A sum of squares for three coupled anharmonic coordinates

(a) A particle in three dimensions has H = −∇² + V with V = x⁴/2 − x²z²/4 + y²z²/2 + z⁴ − 4xy + 9y² (ħ²/2m = 1). E₀ is its lowest energy. Enclose E₀ between a sum of squares and a Gaussian.
(b) As in (a), with V = x⁴ − x²z²/4 + y²z²/2 + z⁴ − 4xy + 9y².
(c) As in (a), with V = 9x⁴ − x²z²/4 + y²z²/2 + z⁴ − 4xy + 9y².

Bounds are rounded outwards (lower ones down, upper ones up). Gaps and percentages come from the rounded numbers as printed.

(a) For any real vector field W, H = ΣAᵢ†Aᵢ + U with Aᵢ = ∂ᵢ + Wᵢ and U = V + div W − |W|². So E₀ ≥ min U.

W = (x, y, z) has div W = 3 and |W|² = x² + y² + z², so
  U = x⁴/2 − x²z²/4 + y²z²/2 + z⁴ − x² − 4xy + 8y² − z² + 3
    = (1/2)(x² − z²/4 − 3/2)² + (31/32)(z² − 22/31)² + y²z²/2 + (1/2)(x − 4y)² + 43/31
and E₀ ≥ 43/31 > 1.387.

W = (x/2, 2y, z) has div W = 7/2 and |W|² = x²/4 + 4y² + z², so
  U = x⁴/2 − x²z²/4 + y²z²/2 + z⁴ − x²/4 − 4xy + 5y² − z² + 7/2
    = (1/2)(x² − z²/4 − 21/20)² + (31/32)(z² − 117/155)² + y²z²/2 + (4/5)(x − 5y/2)² + z²/5 + 743/310
and E₀ ≥ 743/310 > 2.396.

W = (7x/12 − 7y/12, 35y/12 − 7x/12, z) has div W = 9/2 and |W|² = 49x²/72 − 49xy/12 + 637y²/72 + z², so
  U = x⁴/2 − x²z²/4 + y²z²/2 + z⁴ − 49x²/72 + xy/12 + 11y²/72 − z² + 9/2
    = (1/2)(x² − z²/4 − 499/720)² + (31/32)(z² − 109/180)² + y²z²/2 + (1/80)(x + 10y/3)² + y²/72 + 126509/32400
and E₀ ≥ 126509/32400 > 3.904.

Upper bound. Let ψ² be Gaussian with covariance C = [[α, κ, 0], [κ, β, 0], [0, 0, δ]] and mean 0, so that its kinetic energy is tr C⁻¹/4. Here ⟨V⟩ = 3α²/2 − αδ/4 + βδ/2 + 3δ² − 4κ + 9β. With α = 1/2, β = 1/6, δ = 1/3 and κ = 1/12, E₀ ≤ (6/11 + 18/11 + 3/4) + (3/8 − 1/24 + 1/36 + 1/3 − 1/3 + 3/2) = 949/198 < 4.793.

So 3.904 ≤ E₀ ≤ 4.793, a gap of 18% of the zero-point energy (4.83). Numerically (uncertified) E₀ ≈ 4.7238. On the same scale the lower bounds 1.387, 2.396 and 3.904 miss it by 69%, 48% and 17%, and the upper by 1.4%.

(b) W = (x, y, z) has div W = 3 and |W|² = x² + y² + z², so
  U = x⁴ − x²z²/4 + y²z²/2 + z⁴ − x² − 4xy + 8y² − z² + 3
    = (x² − z²/8 − 3/4)² + (63/64)(z² − 38/63)² + y²z²/2 + (1/2)(x − 4y)² + 131/63
and E₀ ≥ 131/63 > 2.07.

W = (x/2, 5y/2, z) has div W = 4 and |W|² = x²/4 + 25y²/4 + z², so
  U = x⁴ − x²z²/4 + y²z²/2 + z⁴ − x²/4 − 4xy + 11y²/4 − z² + 4
    = (x² − z²/8 − 7/8)² + (63/64)(z² − 13/21)² + y²z²/2 + (3/2)(x − 4y/3)² + y²/12 + 20/7
and E₀ ≥ 20/7 > 2.85.

W = (9x/10 − y/2, 29y/10 − x/2, 9z/10) has div W = 47/10 and |W|² = 53x²/50 − 19xy/5 + 433y²/50 + 81z²/100, so
  U = x⁴ − x²z²/4 + y²z²/2 + z⁴ − 53x²/50 − xy/5 + 17y²/50 − 81z²/100 + 47/10
    = (x² − z²/8 − 439/800)² + (63/64)(z² − 433/900)² + y²z²/2 + (3/80)(x − 8y/3)² + 11y²/150 + 23462/5625
and E₀ ≥ 23462/5625 > 4.17.

Upper bound. Here ⟨V⟩ = 3α² − αδ/4 + βδ/2 + 3δ² − 4κ + 9β. With α = 1/3, β = 1/6, δ = 1/3 and κ = 1/30, E₀ ≤ (75/98 + 75/49 + 3/4) + (1/3 − 1/36 + 1/36 + 1/3 − 2/15 + 3/2) = 14933/2940 < 5.08.

So 4.17 ≤ E₀ ≤ 5.08, a gap of 18% of the zero-point energy (5.05). Numerically (uncertified) E₀ ≈ 5.000. On the same scale the lower bounds 2.07, 2.85 and 4.17 miss it by 58%, 43% and 16%, and the upper by 1.6%.

(c) W = (3x/2, 3y/2, 3z/2) has div W = 9/2 and |W|² = 9x²/4 + 9y²/4 + 9z²/4, so
  U = 9x⁴ − x²z²/4 + y²z²/2 + z⁴ − 9x²/4 − 4xy + 27y²/4 − 9z²/4 + 9/2
    = 9(x² − z²/72 − 17/72)² + (575/576)(z² − 133/115)² + y²z²/2 + 2(x − y)² + 19y²/4 + 245/92
and E₀ ≥ 245/92 > 2.66.

W = (3x/2, 5y/2, z) has div W = 5 and |W|² = 9x²/4 + 25y²/4 + z², so
  U = 9x⁴ − x²z²/4 + y²z²/2 + z⁴ − 9x²/4 − 4xy + 11y²/4 − z² + 5
    = 9(x² − z²/72 − 17/72)² + (575/576)(z² − 61/115)² + y²z²/2 + 2(x − y)² + 3y²/4 + 97/23
and E₀ ≥ 97/23 > 4.21.

W = (19x/10 − 2y/5, 29y/10 − 2x/5, z) has div W = 29/5 and |W|² = 377x²/100 − 96xy/25 + 857y²/100 + z², so
  U = 9x⁴ − x²z²/4 + y²z²/2 + z⁴ − 377x²/100 − 4xy/25 + 43y²/100 − z² + 29/5
    = 9(x² − z²/24 − 19/90)² + (63/64)(z² − 556/945)² + x²z²/2 + y²z²/2 + (3/100)(x − 8y/3)² + 13y²/60 + 71699/14175
and E₀ ≥ 71699/14175 > 5.05.

Upper bound. Here ⟨V⟩ = 27α² − αδ/4 + βδ/2 + 3δ² − 4κ + 9β. With α = 1/6, β = 1/6, δ = 1/3 and κ = 0, E₀ ≤ (3/2 + 3/2 + 3/4) + (3/4 − 1/72 + 1/36 + 1/3 + 3/2) = 457/72 < 6.35.

So 5.05 ≤ E₀ ≤ 6.35, a gap of 21% of the zero-point energy (6.25). Numerically (uncertified) E₀ ≈ 6.240. On the same scale the lower bounds 2.66, 4.21 and 5.05 miss it by 57%, 32% and 19%, and the upper by 1.8%.